Blume–Emery–Griffiths model on the lattice of A15 chains, with J₁, J₂, K₁ and D

The infinite lattice of A15 chains has sites (0,2,−1), (2,−1,0), (2,1,0), (0,2,1), (−1,0,2), (1,0,2), repeated with periods (4,0,0), (0,4,0) and (0,0,4), with metric R² = x² + y² + z². Each site has a spin S = 0 or ±1, and H = Σ J SᵢSⱼ + Σ K Sᵢ²Sⱼ² + Σ D Sᵢ², counting each pair once, with couplings labelled by symmetry class.

class | R² | example | pairs per site
1 | 4 | (2,−1,0) to (2,1,0) | 1
2 | 6 | (2,1,0) to (0,2,1) | 4

Bound the ground-state energy per site, E₀, for (J₁, J₂, K₁, D) = (3, 2, −1, 1), (4, 1, 3, 1) and (4, −4, 1, 9).

With spatial averages Q = ⟨S²⟩, C = ⟨SᵢSⱼ⟩ and X = ⟨Sᵢ²Sⱼ²⟩, the energy per site is E = J₁C₁ + 4J₂C₂ + K₁X₁ + DQ. An inequality that holds in every state of a small cluster can be averaged over all the cluster's symmetry images. That makes it a linear constraint on these moments in any configuration, periodic or not. Below, a, b, c, … are the values on a cluster's sites, in order, and brackets give the classes of their pairs. Each step adds a constraint that the last optimum violates, and minimizes E again. The steps were picked from a wider search, with the final certificate known.

For (3, 2, −1, 1), E = Q + 3C₁ + 8C₂ − X₁. Term by term, E ≥ −12 at the moments (Q, C₁, C₂, X₁) = (0, −1, −1, 1).
On the pair a (2,−1,0), b (2,1,0) [in class 1], a² + b² − 2a²b² ≥ 0 in all 3² states, so L₁ = Q − X₁ ≥ 0. It was −1 at the last optimum; now linear programming gives E ≥ −11 at (0, −1, −1, 0).
On the equilateral triangle a (2,1,0), b (0,2,1), c (1,0,2) [all pairs in class 2], ab + ac + bc ≥ −1 in all 3³ states, so L₂ = 1 + 3C₂ ≥ 0. It was −2; now E ≥ −17/3 at (0, −1, −1/3, 0).
On (2,−1,0), (2,1,0), (1,0,2) [ab in class 1; ac, bc in 2], a² + b² + ab + ac + bc − a²b² ≥ 0 in all 3³ states, so L₃ = 2Q + C₁ + 2C₂ − X₁ ≥ 0. It was −5/3; now E ≥ −5 at (1, −1, −1/3, 1/3).
On the sites of L₁, −a² − b² + a²b² ≥ −1 in all 3² states, so L₄ = 1 − 2Q + X₁ ≥ 0. It was −2/3; now E ≥ −11/3 at (1, −1/3, −1/3, 1).
The certificate is E + 11/3 = (2/3)L₂ + 3L₃ + 2L₄ + (1 − Q), in which no term is negative. From above, a search of periodic cells suggests S = −1 where 2x + y + z ≡ 0, 5, 7 mod 8; otherwise S = +1 (12-site cell). Per cell SᵢSⱼ sums to −4 over 12 and −16 over 48 pairs, which matches the optimum, so E₀ = −11/3.
Relative to the ordering energy (a uniformly random configuration’s energy minus this one’s), 2/9 + 11/3 = 35/9, the gap went 214%, 189%, 51%, 34%, 0, and dropping one constraint reopens it to 34% (L₂), 51% (L₃) or 34% (L₄). For general couplings the multipliers are (4J₂ − 2J₁)/3 on L₂, J₁ on L₃, J₁ + K₁ on L₄ and −2K₁ − D on (1 − Q). Varying K₁ alone, the proof holds for −3 ≤ K₁ ≤ −1/2.

For (4, 1, 3, 1), E = Q + 4C₁ + 4C₂ + 3X₁. With L₁ to L₄, E ≥ −7/2 at (1/2, −1, 0, 0).
On the sites of L₁, ab + a²b² ≥ 0 in all 3² states, so L₅ = C₁ + X₁ ≥ 0. It was −1; now E ≥ −1 at (1/3, 0, −1/3, 0).
On the tetrahedron a (2,−1,0), b (2,1,0), c (1,0,2), d (3,0,2), add these lines, whose means follow the arrows:
  a² + b² + c² + d² → 4Q
  2(ab + cd) → 4C₁
  2(ac + ad + bc + bd) → 8C₂
Over 3⁴ states the least sum is 0, so L₆ = Q + C₁ + 2C₂ ≥ 0. It was −1/3; now E ≥ −1/2 at (1/2, 0, −1/4, 0).
The certificate is E + 1/2 = (1/2)L₄ + 2L₅ + 2L₆ + (1/2)X₁. Take S = −1 at (−1,0,−2), (2,−1,0), (0,2,1), (5,0,2), (0,−2,3), (2,1,4); S = +1 at (3,0,−2), (0,−2,−1), (−2,1,0), (2,3,0), (1,0,2), (0,2,5); otherwise S = 0, with periods (4,4,4), (4,−4,4), (−4,4,4) (24-site cell). Per cell SᵢSⱼ sums to 0 over 24 and −24 over 96 pairs, which matches the optimum, so E₀ = −1/2.
Relative to the ordering energy, 2 + 1/2 = 5/2, the gap went 120%, 20%, 0, and dropping one constraint reopens it to 6.7% (L₄), 80% (L₅) or 20% (L₆). For general couplings the multipliers are (2J₂ − D)/2 on L₄, J₁ − 2J₂ on L₅, 2J₂ on L₆ and (2J₂ + 2K₁ + D − 2J₁)/2 on X₁. Varying D alone, the proof holds for 0 ≤ D ≤ 2. Below 0 the structure is beaten by S = −1 where x + y − z ≡ 3 mod 4; otherwise S = +1 (6-site cell), with moments (1, −1, 0, 1). Above 2 it is beaten by S = 0 everywhere, with moments (0, 0, 0, 0).

For (4, −4, 1, 9), E = 9Q + 4C₁ − 16C₂ + X₁. With L₁ to L₆, E ≥ −16 at (0, 0, 1, 0).
On (2,1,0), (0,2,1) [in class 2], the integer N = a−b has ⟨N⟩ = 0 and ⟨N²⟩ = 2Q − 2C₂, so N(N−1) ≥ 0 gives L₇ = Q − C₂ ≥ 0. It was −1; now E ≥ −10 at (1, −1, 1, 1).
On the sites of L₃, (a+b−2c)(a+b−2c−1) ≥ 0 gives L₈ = 3Q + C₁ − 4C₂ ≥ 0. It was −2; now E ≥ −2 at (1, −1, 1/2, 1).
The certificate is E + 2 = (3/2)L₄ + 4L₈ + (1/2)(1 − X₁). Take S = +1 everywhere. Per cell SᵢSⱼ sums to 6 over 6 and 24 over 24 pairs, and the moments are (1, 1, 1, 1), so E₀ = −2.
Relative to the ordering energy, 58/9 + 2 = 76/9, the gap went 166%, 95%, 0, and dropping one constraint reopens it to 12% (L₄) or 95% (L₈).

The searches whose results were kept took 0.3 s.